Quantum bond vibrations in a C₁₂H₁₂²⁻ skeleton with one eight-membered ring

In a Su–Schrieffer–Heeger model without Coulomb terms, 14 π electrons in all, each of spin ½, move on 12 carbon atoms, bonded along 1–2–3–4–5–6–7–8–9–10–3, 5–11–12. The one-electron matrix h has −t on each of the 12 bonds, and each t is the coordinate of its own untruncated oscillator, with the potential (t − 1)²/κ and the quantum ω. In units of an unstrained bond's hopping, κ = 1 and ω = 0.1. Enclose the ground energy E, counted from the free oscillators' zero-point energy.

Bounds are rounded outwards (lower ones down, upper ones up), and both terms of a bond's energy are rounded so as to lower it. The tables' gaps come from the printed numbers.

At t = 1, det(x + h) = x²(x − 1)(x + 1)(x² − 3)(x⁶ − 8x⁴ + 17x² − 8). The occupied Hückel levels are −2.194, −1.732, −1.590, −1.000, −0.811, 0, 0, which give −14.654. A Lewis structure that doubles 1–2, 3–10, 4–5, 6–7, 8–9, at t = 2, gives E ≤ −5·3 = −15.

At any geometry the electrons' energy is at least −tr|X| + 2μ, with X = h − μ, and tr|X| ≤ tr(A + XA⁻¹X)/2 for every matrix A > 0. That is quadratic in the t's, so H lies above a set of softened harmonic oscillators. For μ = 0 and a diagonal A, each atom adds −A/2. A bond gains −ct², with c the mean of 1/A on its two atoms, and its ground energy is −c/(1 − κc) + (ω/2)(√(1 − κc) − 1).
A = 2.4, as in McClelland's bound, gives E ≥ −12·1.2 − 12(0.7143 + 0.0119) = −23.1144. Better, take A = 1.9 on the two atoms with one bond, 2.4 on the eight atoms with two bonds and 2.8 on the two atoms with three bonds:
two bonds of type 1–2: c = 215/456, 1 − κc = 241/456, energy −0.8922 − 0.0137
four bonds of type 2–2: c = 5/12, 1 − κc = 7/12, energy −0.7143 − 0.0119
six bonds of type 2–3: c = 65/168, 1 − κc = 103/168, energy −0.6311 − 0.0109
So E ≥ −(2·1.9 + 8·2.4 + 2·2.8)/2 − 2·0.9059 − 4·0.7262 − 6·0.642 = −22.8686.

From above, relaxing the bonds to t = 1 + κp, with p the bond order, moves the levels to −3.43, −2.73, −2.56, −1.78, −1.55, 0, 0, at an elastic cost of 4.750. From the unrounded levels, that determinant gives E ≤ −19.366, and mixing in states with one phonon and one electron–hole pair gives E ≤ −19.417 (30 ms). The unrounded levels' HOMO–LUMO gap goes from 0.811 to 1.553. The tables give upper minus lower bound relative to the upper bound's gain over Hückel, here 4.763. The choice A = |X|, with μ at the Fermi level, makes the inequality exact at one geometry. At the relaxed one its diagonal is 1.82, 2.27, 2.43, 2.03, 2.43, 2.08, 2.17, 2.11, 2.17, 2.08, 2.27, 1.82. The first two rows are worked above, and each later bound is a separate certificate with a full matrix A.
A | E ≥ | gap
a number | −23.1144 | 78%
by number of bonds | −22.8686 | 72%
|X| with every t ≈ 1.61 | −20.888 | 31%
|X| at the relaxed geometry | −19.621 | 4.3%
optimized (60 ms) | −19.611 | 4.1%

At the relaxed geometry the comparison potential touches the true one and is convex, so for classical nuclei that geometry is the global minimum (to 10⁻⁶ in energy). The optimized A leaves frequencies of 0.44, 0.47, 0.49, 0.51, 0.52, 0.60, 0.61, 0.65, 0.68, 0.73, 0.75, 0.77 times ω. Against the determinant it loses 0.245, 2.5% of that in the potential's minimum and 97.5% in zero-point energy, while the phonon admixture gains 0.051. Uncertified:
bonds | Hückel p | relaxed t | mean t in the lower bound
1–2, 11–12 | 0.86 | 1.91 | 1.89
2–3, 5–11 | 0.46 | 1.39 | 1.39
3–4, 4–5 | 0.57 | 1.58 | 1.57
3–10, 5–6 | 0.52 | 1.53 | 1.52
6–7, 9–10 | 0.65 | 1.65 | 1.65
7–8, 8–9 | 0.60 | 1.59 | 1.59

one change | range of relaxed t | E ≥, relaxed A | E ≥, optimized A | E ≤ | gap
ω = 0.03 | as above | −19.443 | −19.441 | −19.382 | 1.2%
ω = 0.3 | as above | −20.130 | −20.070 | −19.507 | 12%
ω = 0.5 | as above | −20.638 | −20.499 | −19.582 | 19%
ω = 1 | as above | −21.910 | −21.486 | −19.733 | 35%
κ = 0.1 | 1.05 to 1.09 | −15.154 | −15.154 | −15.129 | 5.3%
κ = 0.2 | 1.09 to 1.17 | −15.653 | −15.652 | −15.604 | 5.1%
κ = 0.3 | 1.13 to 1.26 | −16.150 | −16.148 | −16.080 | 4.8%
κ = 1.2 | 1.45 to 2.10 | −20.617 | −20.601 | −20.374 | 4.0%
κ = 1.5 | 1.53 to 2.39 | unstable | −22.089 | −21.813 | 3.9%